Gap of a frustration-free condensate with 3 modes

N bosons with annihilators a, b, c have the Hamiltonian H/N, where H = B₁†B₁ + B₂†B₂ + B₃†B₃ + B₄†B₄ and
B₁ = a² − b²
B₂ = ab − b²
B₃ = ab − bc
B₄ = ac − c²
Bound the least nonzero level Δ as N → ∞.

All bounds are rounded outwards (lower ones down, upper ones up). The percentage width comes from the printed bounds.

H is a sum of positive terms hᵢⱼ, one for each pair of particles. On monomials in the creation operators it acts by differentiation, and is an integer matrix. Two particles: H = [[2,0,−2,0], [0,2,−2,−1], [−2,−1,4,0], [0,−1,0,1]] on a²,ab,b²,bc; H = [[1,−2], [−1,2]] on ac,c². So a pair term has norm at most 5.67.

Upper bounds. A condensate φ on which every B vanishes has zero energy. Move one boson to an eigenvector of the weighted sum of ∇B∇Bᵀ/|φ|². That state is an eigenstate of H/N up to an error of order 1/√N, so each nonzero eigenvalue x is at least Δ. For example, by amplitudes a:b:c,
1:1:1 has [[7,−5,−2], [−5,5,0], [−2,0,2]]/3, x(3x² − 14x + 10) = 0, so Δ ≤ (7 − √19)/3 ≤ 0.8804.

Lower bounds. H² sums products of pair terms that coincide (≥ 0), share one particle (T) or are disjoint (R ≥ 0). If T + tR ≥ κH for n particles and some fixed t, averaging over the n-subsets of N particles gives T + tR(n − 3)/(N − 3) ≥ κH(N − 2)/(n − 2). For large N the left side is at most H², so Δ ≥ κ/(n − 2). For n = 3, κ is the least generalized eigenvalue away from the zero mode. On the class of connected states on which H acts:
a³,a²b,a²c,ab²,abc,ac²,b³,b²c,bc²,c³: H = [[6,0,0,−2,0,0,0,0,0,0], [0,6,0,−2,−1,0,−6,0,0,0], [0,0,4,0,0,−2,0,−2,0,0], [−6,−2,0,8,0,0,−6,−2,0,0], [0,−2,0,0,4,0,0,−2,−4,0], [0,0,−2,0,0,4,0,0,0,−6], [0,−2,0,−2,0,0,12,0,0,0], [0,0,−2,−2,−1,0,0,6,0,0], [0,0,0,0,−2,0,0,0,4,0], [0,0,0,0,0,−2,0,0,0,6]], T = [[24,0,0,−16,0,0,12,4,0,0], [0,32,0,−8,−7,0,−60,6,4,0], [0,0,10,4,0,−10,0,−8,0,12], [−48,−8,4,60,3,0,−72,−22,0,0], [0,−14,0,6,16,0,12,−8,−20,0], [0,0,−10,0,0,20,0,4,0,−42], [12,−20,0,−24,2,0,102,2,0,0], [12,6,−8,−22,−4,4,6,20,2,0], [0,4,0,0,−10,0,0,2,14,0], [0,0,4,0,0,−14,0,0,0,30]], 22κ⁹ − 667κ⁸ + 7839κ⁷ − 43939κ⁶ + 106183κ⁵ + 19504κ⁴ − 607732κ³ + 1041962κ² − 488876κ − 48832 = 0, κ = −2.210
That proves nothing.

Lower bounds on Δ as n grows. Knabe's version uses only the n-particle gap ε and the pair term's norm, and the other columns are κ/(n − 2):
n | largest matrix | gap ε of H ≥ | Knabe (ε − 5.67)/(n − 2) | t = 0 | t = 1 | t = 100 | seconds
3 | 10 | 0.6095 | none | fails (≈ −2.2) | fails (≈ −2.2) | fails (≈ −2.2) | 0.01
4 | 15 | 1.38 | none | fails (≈ −1.1) | fails (≈ −0.73) | 0.348 | 0.01
5 | 21 | 2.353 | none | fails (≈ −0.62) | fails (≈ −0.19) | 0.843 | 0.01
7 | 36 | 4.618 | none | fails (≈ −0.20) | 0.303 | 0.865 | 0.02
10 | 66 | 7.443 | 0.221 | 0.0610 | 0.564 | 0.8721 | 0.03
15 | 136 | 11.88 | 0.477 | 0.241 | 0.697 | 0.8756 | 0.08
25 | 351 | 20.7 | 0.653 | 0.375 | 0.779 | 0.8778 | 0.6

So 0.8778 ≤ Δ ≤ 0.8804, a width of 0.30% of the upper bound. A worst state (uncertified) at n = 25, t = 100 has mean composition 32:33:35%, against 33:33:33% (100% in all before rounding) for the best condensate above.